Sum-rule bounds on the polarizability of dichlorocarbene

Dichlorocarbene, CCl₂, lies in the yz plane, with z pointing from C along the bisector of its two equal bonds. It has C–Cl = 1.74 Å and ∠ClCCl = 109°. Ĥ is the Coulomb Hamiltonian of 10 electrons (30 more are frozen) in 10 orbitals: 8a₁² 2b₁² 2a₂² 7b₂² 9a₁² of Hartree–Fock (RHF) in aug-cc-pVDZ, and the 5 virtual combinations spanning their coupled response to an electric field along z. Its rounded integrals define a finite-basis problem, not the continuum one. Energies are in Eh, with totals counted from E(RHF) = −956.771 Eh. The Fock levels are 8a₁ −0.582 (74% on Cl), 2b₁ −0.554 (85% on Cl), 2a₂ −0.487 (100% on Cl), 7b₂ −0.472 (100% on Cl), 9a₁ −0.408 (55% on C), v₁ 0.101, v₂ 0.193, v₃ 0.271, v₄ 0.348 and v₅ 0.435. Percentages are uncertified weights of orbitals on sets of like atoms and, below, of vectors in excitations i → a of the RHF determinant (only the largest are listed).

ψ is the lowest of 4956 ¹A₁ states (in C₂v). An excited state n, at ω above it, has strength s = |⟨n|Z|ψ⟩|², where Z sums the electrons' coordinates. Bound α_zz = 2Σs/ω in atomic units, from the sums m_k = Σsωᵏ, which are expectation values in ψ, and a sharp floor under ω. Bounds are rounded outwards. Widths are taken from the printed bounds; other table entries, intermediate steps and diagnostics use unrounded values.

Z takes ψ into 4955 excited ¹A₁ states, as 21% 9a₁ → v₃, 18% 7b₂ → v₄ and 17% 2b₁ → v₁. The lowest (95% 9a₁ → v₂) has ω ≥ Δ = 0.343. Both ψ and Δ come from an untimed diagonalization, and are then verified. The sums are m₀ = 8.35182, m₁ = 4.75585, m₂ = 2.80922 and m₃ = 1.71833. Putting every ω at Δ gives Unsöld's α_zz ≤ 2m₀/Δ = 16.704/0.343 ≈ 48.7. The mean is a₁ = m₁/m₀ = 0.56944, so by convexity α_zz ≥ 16.704/0.56944 ≈ 29.3. With the variance b₁² = m₂/m₀ − a₁² ≈ 0.01210, the worst case is a 2×2 matrix with elements a₁, b₁ and a* that has one level at Δ. That needs a* = 0.343 + 0.01210/(0.56944 − 0.343) ≈ 0.3964, so α_zz ≤ 16.704/(0.56944 − 0.01210/0.3964) ≈ 31.0. From m₃ the true element is a₂ ≈ 0.6047, and 16.704/(0.56944 − 0.01210/0.6047) ≈ 30.40 is a lower bound again. In general the sums through m_2k fix k Lanczos steps, and α_zz = 2m₀/(a₁ − b₁²/(a₂ − b₂²/…)). As the derivatives of 1/ω alternate in sign, this is too low when cut off after a_k (Gauss), and too high when closed by the a* that puts a pole at Δ (Radau):
k | a_k | b_k | a* | α_zz ≥ | ≤ | width/middle
1 | 0.5694 | 0.1100 | 0.3964 | 29.3 | 31.0 | 5.6%
2 | 0.6047 | 0.2224 | 0.5805 | 30.40 | 30.59 | 0.62%
3 | 1.291 | 0.6504 | 0.9386 | 30.476 | 30.522 | 0.15%
4 | 1.329 | 0.5656 | 1.162 | 30.503 | 30.515 | 0.039%
5 | 1.661 | 0.7124 | 1.359 | 30.5103 | 30.5130 | 0.0088%

The 5 steps take 87 ms. At k = 2, Gauss puts the rounded strengths 4.837 at 0.476 and 3.515 at 0.698, and Radau 0.933 at 0.343, 6.693 at 0.572 and 0.726 at 0.840. The uncertified spectrum's main lines are 1.68 at 0.466 (72% 9a₁ → v₃), 2.15 at 0.538 (84% 8a₁ → v₂) and 1.23 at 0.589 (53% 7b₂ → v₄). Radau's pole at Δ gives 18% of its bound, and the real level 8.8% of α_zz. The upper side has 39% of the unrounded slack. The oscillator strengths sum to 2m₁ = 9.51, against 10 active electrons.

For comparison, coupled Hartree–Fock with all electrons and all of aug-cc-pVDZ gives α_zz = 34.9 (uncertified). At a frequency ν < 0.343, 2/ω becomes 1/(ω − ν) + 1/(ω + ν). At k = 5, the ν² coefficient of α_zz lies in [115.76, 116.11], and α_zz(ν) in:
ν | k = 1 | k = 2 | k = 5
0.1 | [30.2, 32.5] | [31.55, 31.86] | [31.7235, 31.7309]
0.21 | [33.9, 39.4] | [36.3, 37.7] | [36.964, 37.050]
0.31 | [41.6, 79.7] | [47.8, 64.9] | [52.9, 57.1]